Is Seidl's plan optimal for five electrons with a softened Coulomb repulsion?

On a continuous line, the unit cells from x = 0 to 8 have constant densities ρ = A 0.4, B 0.95, C 0.45, D 0.8, E 0.55, F 0.25, G 0.65, H 0.95. Pairs at distance d repel with w = 1/√(d² + 2.25). V is the least mean repulsion of any plan, a joint distribution of the 5 positions with density ρ.

Bounds on V are rounded outwards (lower ones down, upper ones up), and percentages come from the printed numbers. Numbers after “at least” are rounded down, and those after “within” up, as is the constant κ.

With ∫xρ = 20.75 and ∫x²ρ ≈ 114.867, the mean d² of a pair is at most (1/2)(114.867 − 430.563/5) ≈ 14.38, which would need a fixed centre of mass. As w is falling and convex in d², V ≥ 2.452.

The running totals of ρ are 0.4, 1.35, 1.8, 2.6, 3.15, 3.4, 4.05, 5. Seidl's plan puts particles where they reach t, t + 1, t + 2, t + 3 and t + 4, for t uniform in (0, 1), moving linearly through
t | positions | repulsion, at the unrounded positions
0 | 0, 1.63, 3.25, 4.73, 6.92 | 3.102
0.05 | 0.13, 1.68, 3.31, 4.82, 7 | 3.111
0.15 | 0.38, 1.79, 3.44, 5, 7.11 | 3.142
0.35 | 0.88, 2, 3.69, 5.8, 7.32 | 3.171
0.4 | 1, 2.11, 3.75, 6, 7.37 | 3.190
0.6 | 1.21, 2.56, 4, 6.31, 7.58 | 3.201
0.8 | 1.42, 3, 4.36, 6.62, 7.79 | 3.210
1 | 1.63, 3.25, 4.73, 6.92, 8 | 3.202
Integrating over t gives V ≤ 3.17841. The plan would be optimal if w were convex in d, but w is concave below d ≈ 1.06. The tangent at d = 1.91 stays under w down to 0, and using it on that stretch makes w convex and gives V ≥ 3.15613. The two differ because neighbours come within 1.08.

A plan on cell centres becomes a continuous one, with the same distances, when all particles slide together across their cells. This one gives V ≤ 3.247:
probability | cells | d | repulsion, rounded
0.05 | ABDEG | 1, 3, 4, 6, 2, 3, 5, 1, 3, 2 | 3.391
0.1 | ABDEH | 1, 3, 4, 7, 2, 3, 6, 1, 4, 3 | 3.173
0.2 | ABDFH | 1, 3, 5, 7, 2, 4, 6, 2, 4, 2 | 3.014
0.05 | ACDFH | 2, 3, 5, 7, 1, 3, 5, 2, 4, 2 | 3.108
0.4 | BCEGH | 1, 3, 5, 6, 2, 4, 5, 2, 3, 1 | 3.285
0.2 | BDDGH | 2, 2, 5, 6, 0, 3, 4, 3, 4, 1 | 3.439

For a lower bound, take any plan and round each coordinate up or down at random, independently and without bias, to a mesh of spacing h. That adds a variance of h²/6 on average, so if w″ ≤ κ the repulsion rises by at most κh²/6 for each pair, or 5κh²/3 in all. Here w″ peaks at d² = 3.375, and κ = 0.06 suffices. Whatever the plan, each cell's weight goes equally to its ends, giving node occupations m. So for any potential u on the nodes, the rounded plan costs at least the mesh bound, Σmu + min(repulsion − Σu), minimized over all their configurations. For h = 1, with an optimal u rounded:
x = 0, 1, 2, 3, 4, 5, 6, 7, 8: m = 0.2, 0.675, 0.7, 0.625, 0.675, 0.4, 0.45, 0.8, 0.475; u = 0, 0.283, 0.562, 0.656, 0.656, 0.625, 0.519, 0.447, 0.177
Rounded down, Σmu is 2.3624 and the minimum is 0.8162, with particles at 2, 2, 4, 6 and 8.

Finer meshes, with upper bounds from sliding plans across cells of side h (the best of which stands for V in gap/V), give
h | nodes | mesh bound | 5κh²/3, rounded up | V ≥ | V ≤ | gap/V | time
1 | 9 | 3.178 | 0.100 | 3.078 | 3.247 | 5.3% | 0.02 s
1/2 | 17 | 3.175 | 0.025 | 3.150 | 3.198 | 1.5% | 0.06 s
1/4 | 33 | 3.1778 | 0.0063 | 3.1715 | 3.1823 | 0.34% | 0.5 s
1/8 | 65 | 3.17805 | 0.00157 | 3.17648 | 3.17896 | 0.078% | 11 s

The best of these bounds are 3.17648 ≤ V ≤ 3.17841, so Seidl's plan is within 0.061%, but not proved optimal. Changing the range in w = 1/√(d² + s), and taking the better of the mesh h = 1/8 and the bounds from Seidl's plan:
s | V ≥ | V ≤ | Seidl's plan | which is
0.25 | 3.8903 | 3.8904 | 3.8904 | optimal, as the tangent at d = 0.64 leaves w unchanged at all its distances
1 | 3.54811 | 3.54905 | 3.54905 | within 0.027%, but not proved optimal
6.25 | 2.55092 | 2.55170 | 2.56032 | too high by at least 0.33%
20.25 | 1.78281 | 1.78304 | 1.79190 | too high by at least 0.49%